Four electrons on a ring with a well

Four electrons (ħ = m = 1) move in the continuum on a ring of circumference 10, with −5 ≤ x ≤ 5, in the potential v(x) = −χ[−0.5, 0.5], where χ is 1 on its interval and 0 elsewhere. They have the softened Coulomb repulsion w(r) = 1/√(r² + 1) along the chord r = (10/π)|sin(πΔx/10)|. E is the lowest singlet without flux. What does a flux Φ of half a quantum do?

Bounds, including those on w and one-electron levels, are rounded outwards (lower ones down, upper ones up). Tabulated gaps come from the printed numbers.

The lowest one-electron levels are:
Φ | orbital | free wavenumber | energy to first order in v | certified at least
0 | 1 | 0 | 0 − 0.100 | −0.309
0 | 2, 3 | ±(1/5)π | 0.197 − 0.100 ± 0.094 | 0.086, 0.189
0 | 4, 5 | ±(2/5)π | 0.790 − 0.100 ± 0.076 | 0.659, 0.761
½ | 1, 2 | ±(1/10)π | 0.049 − 0.100 ± 0.098 | −0.308, 0.047
½ | 3, 4 | ±(3/10)π | 0.444 − 0.100 ± 0.086 | 0.315, 0.427
Dropping w gives E ≥ −2 × 0.309 + 2 × 0.086 = −0.446, and w ≥ w(10/π) ≥ 0.299 for each of six pairs raises that to 1.348.

A preliminary trial state gives E ≤ 2.3. Bazley's inequality w ≥ P[P(w + c)⁻¹P]⁻¹P − c holds for any projection P and shift c > 0. If P keeps the orbital products with energy under the cutoff 2.3 + 6c, all others stay at or above 2.3, and a finite matrix gives the bound. Projected singly, the pairs in the orbitals (1,1,2,2), even or odd under exchange, would trade means for harmonic means:
pair | number | ⟨w⟩ | 1/⟨1/(w + 0.2)⟩ − 0.2
(1,1) even | 1 | 0.749 | 0.697
(1,2) odd | 3 | 0.371 − 0.022 ≈ 0.349 | 0.341
(1,2) even | 1 | 0.371 + 0.022 ≈ 0.393 | 0.363
(2,2) even | 1 | 0.610 | 0.546
First order is about −0.446 + 0.749 + 3 × 0.349 + 0.393 + 0.610 ≈ 2.353. The cutoff 3.5 keeps 158 singlets and gives 2.286. The best trial state's main configurations in the first eight orbitals have these uncertified weights.
orbitals | energy | in that matrix's lowest state | in the best trial state
(1,1,2,2) | −2 × 0.309 + 2 × 0.086 = −0.446 | 0.9223 | 0.9209
(1,1,3,3) | −2 × 0.309 + 2 × 0.189 = −0.240 | 0.0367 | 0.0368
(1,1,3,5) | −2 × 0.309 + 0.189 + 0.761 = 0.332 | 0.0176 | 0.0177
(1,2,3,3) | −0.309 + 0.086 + 2 × 0.189 = 0.155 | 0.0048 | 0.0047
(1,2,2,4) | −0.309 + 2 × 0.086 + 0.659 = 0.522 | 0.0029 | 0.0032
(1,1,5,5) | −2 × 0.309 + 2 × 0.761 = 0.904 | 0.0024 | 0.0025
(1,1,4,4) | −2 × 0.309 + 2 × 0.659 = 0.700 | 0.0021 | 0.0021
all others | – | 0.0112 | 0.0121

Rayleigh–Ritz gives upper bounds, and gaps are relative to w's effect, 2.74.
c | cutoff | states | lower | upper | gap | time
0.2 | 3.5 | 158 | 2.2861 | 2.2908 | 0.17% | 80 ms
0.7 | 6.5 | 503 | 2.28937 | 2.29004 | 0.024% | 0.23 s
1.5 | 11.3 | 1445 | 2.28981 | 2.28996 | 0.0055% | 1.6 s
At the fixed cutoff 6.5, c = 0.035 gives 2.28874, c = 0.35 gives 2.28915, c = 0.7 gives 2.28937 and c = 0.77 gives only the omitted states' 6.5 − 6 × 0.77 = 1.88. Altogether 2.28981 ≤ E ≤ 2.28996. Even without w, the enclosures of the orbital energies would leave a gap of 6.8×10⁻⁵.

The same method encloses the other states.
state | bound without w | main orbitals and weight | lower | upper | minus E
lowest triplet at Φ = 0 | −0.343 | (1,1,2,3), 92% | 2.35068 | 2.35095 | [0.06072, 0.06114]
lowest quintet at Φ = 0 | 0.625 | (1,2,3,4), 99% | 3.052279 | 3.052332 | [0.762319, 0.762522]
lowest singlet at Φ = ½ | −0.522 | (1,1,2,2), 91% | 2.21394 | 2.21406 | [−0.07602, −0.07575]
lowest triplet at Φ = ½ | −0.254 | (1,1,2,3), 94% | 2.42203 | 2.42236 | [0.13207, 0.13255]
lowest quintet at Φ = ½ | 0.481 | (1,2,3,4), 99% | 2.920061 | 2.920116 | [0.630101, 0.630306]
The flux lowers the ground state by between 0.07575 and 0.07602. The ground state is a singlet at both fluxes.

Other repulsions give:
w | ground state at Φ = 0 | at Φ = ½ | shift
0.1/√(r² + 1) | singlet [−0.16480, −0.16470] | singlet [−0.23920, −0.23911] | [−0.07450, −0.07431]
0.25/√(r² + 1) | singlet [0.25082, 0.25098] | singlet [0.17815, 0.17830] | [−0.07283, −0.07252]
0.5/√(r² + 1) | singlet [0.93707, 0.93731] | singlet [0.86509, 0.86531] | [−0.07222, −0.07176]
1.5/√(r² + 1) | singlet [3.61923, 3.62023] | singlet [3.53556, 3.53602] | [−0.08467, −0.08321]